Sturmian bounds for H₆⁵⁺ as a piece of the triangular lattice

Nuclei 1–6, each of charge 1, are fixed in the xy plane at (0,1), (0,3), (1,0), (1,2), (3,2) and (5,2), with x in units of 0.5 and y in units of 0.5√3. An electron in ℝ³, at distances r₁, …, r₆ from them, has H = −½Δ − 1/r₁ − … − 1/r₆ in atomic units. We enclose its ground energy E.

Bounds are rounded outwards (lower ones down, upper ones up), and the ratios Mv/v up for E's lower bound and down for its upper one. Gaps and percentages of −E come from the printed bounds.

The point group is Cs, and no two sites are equivalent. The table gives the distances Rᵢⱼ, the potential of the other charges Zⱼ, and ⟨H⟩ (rounded up) in each nucleus's own 1s orbital. Distances, overlaps and matrices are shown rounded, but used unrounded.
site | to 1 | to 2 | to 3 | to 4 | to 5 | to 6 | Σ Zⱼ/Rᵢⱼ | 1s energy
1 | 0 | 1.73 | 1 | 1 | 1.73 | 2.65 | 3.53 | −3.38
2 | 1.73 | 0 | 2.65 | 1 | 1.73 | 2.65 | 2.91 | −3.02
3 | 1 | 2.65 | 0 | 1.73 | 2 | 2.65 | 2.83 | −2.97
4 | 1 | 1 | 1.73 | 0 | 1 | 2 | 4.08 | −3.68
5 | 1.73 | 1.73 | 2 | 1 | 0 | 1 | 3.65 | −3.48
6 | 2.65 | 2.65 | 2.65 | 2 | 1 | 0 | 2.63 | −2.81
Site 4 gives E ≤ −3.68, and merging all 6 units of charge gives E ≥ −18.

In the inner product of −½Δ + k²/2, k/rᵢ = Σₙ Pᵢₙ/n, where Pᵢₙ projects on the n² Sturmians of shell n about site i (hydrogen orbitals, all with exponent k). So H ≥ −k²/2 exactly when K = Σ ZᵢPᵢₙ/n is at most k (Birman–Schwinger). Past shell N, replacing 1/n by 1/(N+1) raises K and gives a lower bound on E, while replacing it by 0 gives an upper bound. As Σₙ Pᵢₙ = 1, either leaves a finite matrix.

For N = 1, K ≤ 3 + ½Σ ZᵢPᵢ₁, and that sum's nonzero eigenvalues are those of Mᵢⱼ = S(Rᵢⱼ)Zⱼ, with the overlap S(R) = (1+kR)e^(−kR). For a positive v, the top one lies between the least and greatest (Mv)ᵢ/vᵢ (Collatz–Wielandt). At k = 3.7, S(1) = 0.116, S(1.73) = 0.012, S(2) = 0.0051 and S(2.65) = 0.00060. Here are M and a v:
M | 1 | 2 | 3 | 4 | 5 | 6 | v | Mv/v
1 | 1 | 0.012 | 0.116 | 0.116 | 0.012 | 0.001 | 1 | 1.258
2 | 0.012 | 1 | 0.001 | 0.116 | 0.012 | 0.001 | 1 | 1.142
3 | 0.116 | 0.001 | 1 | 0.012 | 0.005 | 0.001 | 1 | 1.135
4 | 0.116 | 0.116 | 0.012 | 1 | 0.116 | 0.005 | 1 | 1.366
5 | 0.012 | 0.012 | 0.005 | 0.116 | 1 | 0.116 | 1 | 1.262
6 | 0.001 | 0.001 | 0.001 | 0.005 | 0.116 | 1 | 1 | 1.124
So K ≤ 3 + 1.366/2 ≤ 3.7, and E ≥ −6.845.
For the upper bound, K ≥ Σ ZᵢPᵢ₁. At k = 2, S(1) = 0.406, S(1.73) = 0.140, S(2) = 0.092 and S(2.65) = 0.032. Here are M and a v:
M | 1 | 2 | 3 | 4 | 5 | 6 | v | Mv/v
1 | 1 | 0.140 | 0.406 | 0.406 | 0.140 | 0.032 | 9 | 2.032
2 | 0.140 | 1 | 0.032 | 0.406 | 0.140 | 0.032 | 7 | 2.047
3 | 0.406 | 0.032 | 1 | 0.140 | 0.092 | 0.032 | 6 | 2.065
4 | 0.406 | 0.406 | 0.140 | 1 | 0.406 | 0.092 | 11 | 2.040
5 | 0.140 | 0.140 | 0.092 | 0.406 | 1 | 0.406 | 9 | 2.031
6 | 0.032 | 0.032 | 0.032 | 0.092 | 0.406 | 1 | 5 | 2.071
So K reaches 2.031 ≥ 2, and E ≤ −2.

More shells, with k tuned, give these bounds in interval arithmetic. Only functions invariant under Cs are needed, as the ground state is positive.
N | functions | tail 6/(N+1) | lower | upper | gap/(−E) | time
1 | 6 | 3 | −6.59 | −2.04 | 106% | 40 ms
2 | 24 | 2 | −4.75 | −3.06 | 39% | 30 ms
3 | 60 | 3/2 | −4.41 | −3.80 | 14% | 40 ms
4 | 120 | 6/5 | −4.34 | −4.14 | 4.7% | 50 ms
6 | 336 | 6/7 | −4.304 | −4.268 | 0.84% | 0.1 s
8 | 720 | 2/3 | −4.298 | −4.284 | 0.33% | 0.4 s
11 | 1716 | 1/2 | −4.2954 | −4.2901 | 0.12% | 2.8 s
From N = 6 to 11 the gap falls like N^−3.2. The upper bound passes site 4's −3.68 by N = 3. An uncertified Ritz calculation in 294 Gaussians gives −4.2933.

A cut only misprices the weight beyond it. Here, uncertified, are the N = 11 trial state's weights ⟨Pᵢₙ⟩ in percent, the Gaussians' ⟨1/rᵢ⟩ = −∂E/∂Zᵢ, and the same derivative of the N = 2 lower bound.
site | n=1 | 2 | 3 | 4 | 5 | 6 | n>6 | ⟨1/rᵢ⟩ | at N=2
1 | 24.1 | 36.3 | 27.5 | 8.6 | 1.6 | 0.7 | 1.2 | 1.02 | 1.29
2 | 10.1 | 28.6 | 37.6 | 17.8 | 3.0 | 1.1 | 1.8 | 0.799 | 1.05
3 | 5.9 | 19.2 | 33.3 | 26.8 | 9.3 | 2.3 | 3.2 | 0.677 | 0.943
4 | 53.1 | 35.6 | 8.3 | 1.9 | 0.5 | 0.2 | 0.4 | 1.40 | 1.68
5 | 26.8 | 35.6 | 27.6 | 7.0 | 1.4 | 0.6 | 1.0 | 1.06 | 1.24
6 | 2.9 | 11.7 | 26.4 | 30.6 | 17.9 | 5.1 | 5.4 | 0.570 | 0.854
So ⟨−½Δ⟩ ≈ −4.293 + 1.02 + 0.799 + 0.677 + 1.40 + 1.06 + 0.570 ≈ 1.2. Cutting only some sites from 8 shells to 2 drops the lower bound from −4.298 to −4.450 for {6} (3.5% of −E), −4.398 for {3} (2.3%), −4.353 for {2} (1.3%), −4.328 for {1} (0.70%), −4.324 for {5} (0.61%) and −4.307 for {4} (0.21%).

Changing the charge of {5}, at N = 8:
charge | E
0.25 | [−3.616, −3.601]
0.5 | [−3.824, −3.810]
0.75 | [−4.049, −4.035]
1 | [−4.298, −4.284]
1.25 | [−4.582, −4.565]
1.5 | [−4.911, −4.888]
E is concave in it, with slope −⟨1/r₅⟩. So the chords from 1 to 0.75 and 1.25 prove 0.94 ≤ ⟨1/r₅⟩ ≤ 1.20.